A one-dimensional mixture of four Bose gases with contact repulsion

Spinless particles fill an infinite line, with ħ = 1, total density 1 and pair potentials λc δ(x − x′). We bound the ground-state energy per particle, E, at λ = 0.05, 0.1, 0.5 and 5.

Species | Density | Mass | c with A | c with B | c with C | c with D
A (boson) | 0.2 | 1 | 2 | 1 | 2 | 2
B (boson) | 0.2 | 1 | 1 | 8 | 5 | 2
C (boson) | 0.1 | 1 | 2 | 5 | 5 | 6
D (boson) | 0.5 | 1 | 2 | 2 | 6 | 4

Bounds on E and e(γ) are rounded outwards (lower ones down, upper ones up). Gaps come from the printed numbers.

A Lieb–Liniger gas of density n, inverse mass μ and coupling g has the energy density μn³e(γ)/2, with γ = g/(μn). Here e rises from γ at weak coupling to π²/3, and is enclosed from its integral equation, at the unrounded γ. The lowest state of any symmetry is bosonic, so this is a lower bound for any set of species that share μ and g. Split H into such pieces, where the μ's of those that hold a species add to at most its 1/mass, and the g's of those that hold a pair to at most its λc. The pieces' energies add to a lower bound.

λ | Piece | n | μ | g | γ | e(γ) ≥ | Energy
0.05 | ABCD | 1 | 0.27 | 0.05 | 0.185 | 0.1535 | 0.02072
0.05 | ACD | 0.8 | 0.26 | 0.05 | 0.240 | 0.1940 | 0.01291
0.05 | BCD | 0.8 | 0.21 | 0.05 | 0.298 | 0.2344 | 0.01260
0.05 | BC | 0.3 | 0.06 | 0.052 | 2.89 | 1.322 | 0.00107
0.05 | CD | 0.6 | 0.193 | 0.048 | 0.415 | 0.3122 | 0.00651
0.05 | B | 0.2 | 0.46 | 0.248 | 2.70 | 1.268 | 0.00233
0.05 | D | 0.5 | 0.067 | 0.002 | 0.0597 | 0.05374 | 0.00023
So E ≥ 0.0563. Unused coupling: BC 0.098, CD 0.102.
0.1 | ABCD | 1 | 0.29 | 0.1 | 0.345 | 0.2665 | 0.03864
0.1 | ACD | 0.8 | 0.26 | 0.1 | 0.481 | 0.3541 | 0.02357
0.1 | BCD | 0.8 | 0.22 | 0.1 | 0.568 | 0.4070 | 0.02292
0.1 | BC | 0.3 | 0.051 | 0.11 | 7.19 | 2.063 | 0.00142
0.1 | CD | 0.6 | 0.176 | 0.09 | 0.852 | 0.5646 | 0.01073
0.1 | B | 0.2 | 0.439 | 0.49 | 5.58 | 1.859 | 0.00326
0.1 | D | 0.5 | 0.054 | 0.01 | 0.370 | 0.2835 | 0.00096
So E ≥ 0.1015. Unused coupling: BC 0.19, CD 0.21.
0.5 | ABCD | 1 | 0.35 | 0.5 | 1.43 | 0.8327 | 0.1457
0.5 | ACD | 0.8 | 0.27 | 0.5 | 2.31 | 1.154 | 0.0798
0.5 | BCD | 0.8 | 0.24 | 0.5 | 2.60 | 1.242 | 0.0763
0.5 | CD | 0.6 | 0.14 | 0.5 | 5.95 | 1.912 | 0.0289
0.5 | B | 0.2 | 0.41 | 3 | 36.6 | 2.958 | 0.0049
So E ≥ 0.335. Unused coupling: BC 1.5, CC 0.5, CD 1.
5 | ABCD | 1 | 0.63 | 5 | 7.94 | 2.140 | 0.6741
5 | ACD | 0.8 | 0.19 | 4.8 | 31.6 | 2.911 | 0.1416
5 | BCD | 0.8 | 0.18 | 5 | 34.7 | 2.942 | 0.1356
5 | A | 0.2 | 0.18 | 0.2 | 5.56 | 1.855 | 0.0013
5 | B | 0.2 | 0.19 | 30 | 789 | 3.273 | 0.0025
So E ≥ 0.955. Unused coupling: AC 0.2, AD 0.2, BC 15, CC 10.2, CD 15.2, DD 5.2.

From above, a group of species shares one Lieb–Liniger wavefunction, with μ averaged over its particles and g over its pairs. Groups that overlap are independent, and add the mean field λc n n′ for each two of their species. Separate domains divide the line; n is then the density inside one, and its energy is weighted by its share.

λ | Group | Domain (share) | n | μ | g | γ | e(γ) ≤ | Energy
0.05 | AD | 1 (0.87) | 70/87 | 1 | 37/245 | 0.188 | 0.1555 | 0.03523
0.05 | B | 1 (0.87) | 20/87 | 1 | 0.4 | 1.74 | 0.9564 | 0.00505
0.05 | C | 2 (0.13) | 10/13 | 1 | 0.25 | 0.325 | 0.2532 | 0.00749
Mean field adds 0.01379, so E ≤ 0.0616.
0.1 | AD | 1 (0.87) | 70/87 | 1 | 74/245 | 0.375 | 0.2869 | 0.06501
0.1 | B | 1 (0.87) | 20/87 | 1 | 0.8 | 3.48 | 1.471 | 0.00777
0.1 | C | 2 (0.13) | 10/13 | 1 | 0.5 | 0.650 | 0.4547 | 0.01345
Mean field adds 0.02759, so E ≤ 0.1139.
0.5 | AD | 1 (0.88) | 35/44 | 1 | 74/49 | 1.90 | 1.015 | 0.2248
0.5 | B | 1 (0.88) | 5/22 | 1 | 4 | 17.6 | 2.661 | 0.0137
0.5 | C | 2 (0.12) | 5/6 | 1 | 2.5 | 3.00 | 1.353 | 0.0470
Mean field adds 0.1364, so E ≤ 0.422.
5 | ABD | 1 (0.89) | 90/89 | 1 | 380/27 | 13.9 | 2.528 | 1.1633
5 | C | 2 (0.11) | 10/11 | 1 | 25 | 27.5 | 2.862 | 0.1183
So E ≤ 1.282.

Method | λ = 0.05 | λ = 0.1 | λ = 0.5 | λ = 5
E ≥, pieces of one species (0.03 s per λ) | 0.0252 | 0.0433 | 0.118 | 0.213
E ≥, pieces of up to two species (0.1 s) | 0.0454 | 0.0803 | 0.243 | 0.524
E ≥, pieces of up to three species (0.2 s) | 0.0545 | 0.0979 | 0.315 | 0.812
E ≥, pieces of up to four species (0.2 s) | 0.0563 | 0.1015 | 0.335 | 0.955
E ≤, all independent | 0.0693 | 0.1314 | 0.559 | 4.614
E ≤, one group | 0.0675 | 0.1253 | 0.453 | 1.306
E ≤, all apart | 0.0863 | 0.1572 | 0.527 | 1.346
E ≤, best grouping | 0.0616 | 0.1139 | 0.422 | 1.282
best gap/upper bound | 8.6% | 11% | 21% | 26%